Anderson's cluster bound for the three-state quantum Potts model on the infinite simple cubic lattice

Each site is bonded to its six nearest neighbours. Each site has one of three colours. A bond with equal colours has energy J, and each change of one site's colour has amplitude −h. Enclose the ground-state energy per site, e₀, for
  (a) J = −3; h = 4
  (b) J = −3; h = 8

Bounds are rounded outwards (lower ones down, upper ones up). Percentages come from the rounded numbers as printed.

(a) The lattice contains a square, with bonds 1–2, 1–4, 2–3, 3–4. Let K be the same model on this cluster, with J = −9; h = 4. Its couplings total ΣJ = −36, Σh = 16, which is what H has for 4 sites, counting half of each bond at a site. The lattice's symmetries reach every site and every bond, so all copies of K add up to a multiple of H. Hence e₀ is at least K's lowest level divided by that number of sites.

No off-diagonal element is positive, so by Perron–Frobenius some ground state is nonnegative and has every symmetry. Up to the site permutations (1 2 3 4) and (1 3), and renaming the colours, the amplitudes (with their weights) are ψ₁ on AAAA (3), ψ₂ on AAAB (24), ψ₃ on AABB (12), ψ₄ on AABC (24), ψ₅ on ABAB (6), ψ₆ on ABAC (12). The weight w counts the configurations that share an amplitude. K is symmetric for the squared norm Σ wψ², and ⟨K⟩ = Σ wψ(Kψ)/Σ wψ². On the amplitudes, K acts as
  (Kψ)₁ = −36ψ₁ − 32ψ₂
  (Kψ)₂ = −4ψ₁ − 22ψ₂ − 8ψ₃ − 8ψ₄ − 4ψ₅ − 4ψ₆
  (Kψ)₃ = −16ψ₂ − 18ψ₃ − 16ψ₄
  (Kψ)₄ = −8ψ₂ − 8ψ₃ − 17ψ₄ − 8ψ₆
  (Kψ)₅ = −16ψ₂ − 16ψ₆
  (Kψ)₆ = −8ψ₂ − 16ψ₄ − 8ψ₅
For any positive ψ, the lowest level is a weighted average of the entry-by-entry ratios Kψ/ψ, as the overlap of ψ with that nonnegative ground state shows. So the least ratio is a lower bound (Barta). ψ = (72, 27, 23, 16, 13, 12) gives Kψ = (−3456, −1294, −1102, −768, −624, −576), so e₀ ≥ (−48)/4 = −12.

For an upper bound, give every site the unnormalized amplitudes (3, 1, 1). Two colours agree with probability 83/121, and the operator that sums all changes of a site's colour has the mean 14/11. With 3 bonds per site, e₀ ≤ −9·(83/121) − 4·(14/11) = −1363/121 ≤ −11.2644.

Hence −12 ≤ e₀ ≤ −11.2644, a gap of 8.9% of the trial energy's depth below the spectrum's mean (at −3).

(b) The lattice contains a square, with bonds 1–2, 1–4, 2–3, 3–4. Let K be the same model on this cluster, with J = −9; h = 8. Its couplings total ΣJ = −36, Σh = 32, which is what H has for 4 sites.

Now
  (Kψ)₁ = −36ψ₁ − 64ψ₂
  (Kψ)₂ = −8ψ₁ − 26ψ₂ − 16ψ₃ − 16ψ₄ − 8ψ₅ − 8ψ₆
  (Kψ)₃ = −32ψ₂ − 18ψ₃ − 32ψ₄
  (Kψ)₄ = −16ψ₂ − 16ψ₃ − 25ψ₄ − 16ψ₆
  (Kψ)₅ = −32ψ₂ − 32ψ₆
  (Kψ)₆ = −16ψ₂ − 32ψ₄ − 16ψ₅
ψ = (97, 63, 61, 51, 44, 43) gives Kψ = (−7524, −4902, −4746, −3947, −3392, −3344), so e₀ ≥ (−1634/21)/4 = −817/42 ≥ −19.4524.

For an upper bound, give every site the unnormalized amplitudes (1, 1, 1). Two colours agree with probability 1/3, and the operator that sums all changes of a site's colour has the mean 2. With 3 bonds per site, e₀ ≤ −9·(1/3) − 8·2 = −19.

Hence −19.4524 ≤ e₀ ≤ −19, a gap of 2.8% of the trial energy's depth below the spectrum's mean (at −3).